Extinction rate of an epidemic with temporary immunity

Each site of an infinite chain is empty (0) or holds a particle (infected, I, or recovered and immune, R). Strings of adjacent sites change as follows:
I → R at rate 1
R → 0 at rate 1
I0 → II and 0I → II at rate 1 each
I0 → 0I and 0I → I0 at rate 0.5 each
Bound the gap α above the empty state: the supremum of the rates at which the mean particle number decays exponentially from every finite start.

Bounds are rounded outwards (lower ones down, upper ones up). The percentage width comes from the printed bounds.

Let [w] count the occurrences of a pattern w, with * for any site, and let a prime denote the expected rate of change. Empty sites can be eliminated, as in [I0] = [I] − [II] − [IR]. Then
[I]′ = [I] − 2[II] − [IR] − [RI]
[R]′ = [I] − [R]
[II]′ = 2[I] − 5[II] − [IR] − [RI] + 3[I*I] − 2[III] + 0.5[IIR] − 3[IRI] + 0.5[RII]
[IR]′ = [II] − 2.5[IR] + 1.5[I*R] − [IIR] − 1.5[IRR] + 0.5[RIR]
[RI]′ = [II] − 2.5[RI] + 1.5[R*I] − [RII] + 0.5[RIR] − 1.5[RRI]

Lower bounds. These equations need not close. It is enough to find a combination F, at least a multiple of the particle number, with F′ ≤ −γF in every finite configuration; then α ≥ γ.
- F = 50[I] + [R] has F′ = 51[I] − [R] − 100[II] − 50[IR] − 50[RI]. On the configurations I, R, II, IR, RI, RR, −F′/F is −1.02, 1.00, −0.02, 0, 0, 1.00. In general −F′ + 1.02F = 2.02[R] + 100[II] + 50[IR] + 50[RI] ≥ 0, which does not show decay.
- F = 50[I] + [R] − 24[II] − 10[IR] − 11[RI] = 26[I] + [R] + 11[0I] + 13[I0] + 3[IR] has F′ = 3[I] − [R] − [II] − [IR] + 1.5[RI] − 72[I*I] − 15[I*R] + 48[III] − 2[IIR] + 72[IRI] + 15[IRR] − 16.5[R*I] − [RII] − 10.5[RIR] + 16.5[RRI]. On the configurations I, R, II, IR, RI, RR, −F′/F is −0.06, 1.00, −0.07, −0.02, −0.09, 1.00. In general −F′ + 0.09F = 0.1[R] + 1.84[II] + 1.6[IR] + 0.99[R0] + 0.99[RR] + 1.5[0I0] + 72[I0I] + 15[I0R] + 22.5[III] + 15.5[IIR] + 16.5[R0I] + 16[RII] + 9[RIR] ≥ 0, which does not show decay.

Upper bounds. Ending the process once its particles span more than 2 sites only speeds the decay. The shapes I, R, II, IR, RI, RR then have the generator G = [[−3,1,2,0,0,0], [0,−1,0,0,0,0], [0,0,−5,1,1,0], [1,0,0,−3.5,0,1], [1,0,0,0,−3.5,1], [0,2,0,0,0,−2]]. The vector f = (2, 2, 1, 2, 2, 4) has −Gf = (2, 2, 1, 1, 1, 4) ≤ 1.00f, so α ≤ 1.00. Widths 1, 2, 3, 5, 7 with f optimized give 1.00, 1.00, 1.00, 0.725, 0.514 (the last in 1 s).

An F with F′ ≥ −γF likewise gives α ≤ γ. Linear programs over the patterns up to each length, verified in integers, give:
length | α ≥ | α ≤ | seconds
1 | fails (≈ −1.0) | 1.00 | 0.2
2 | fails (≈ −0.045) | 0.759 | 0.2
3 | 0.228 | 0.582 | 0.3
4 | 0.288 | 0.489 | 0.7
5 | 0.305 | 0.434 | 6

So 0.305 ≤ α ≤ 0.434, a width of 30% of the upper bound. Of the lengths tried, 3 is the first to prove exponential extinction.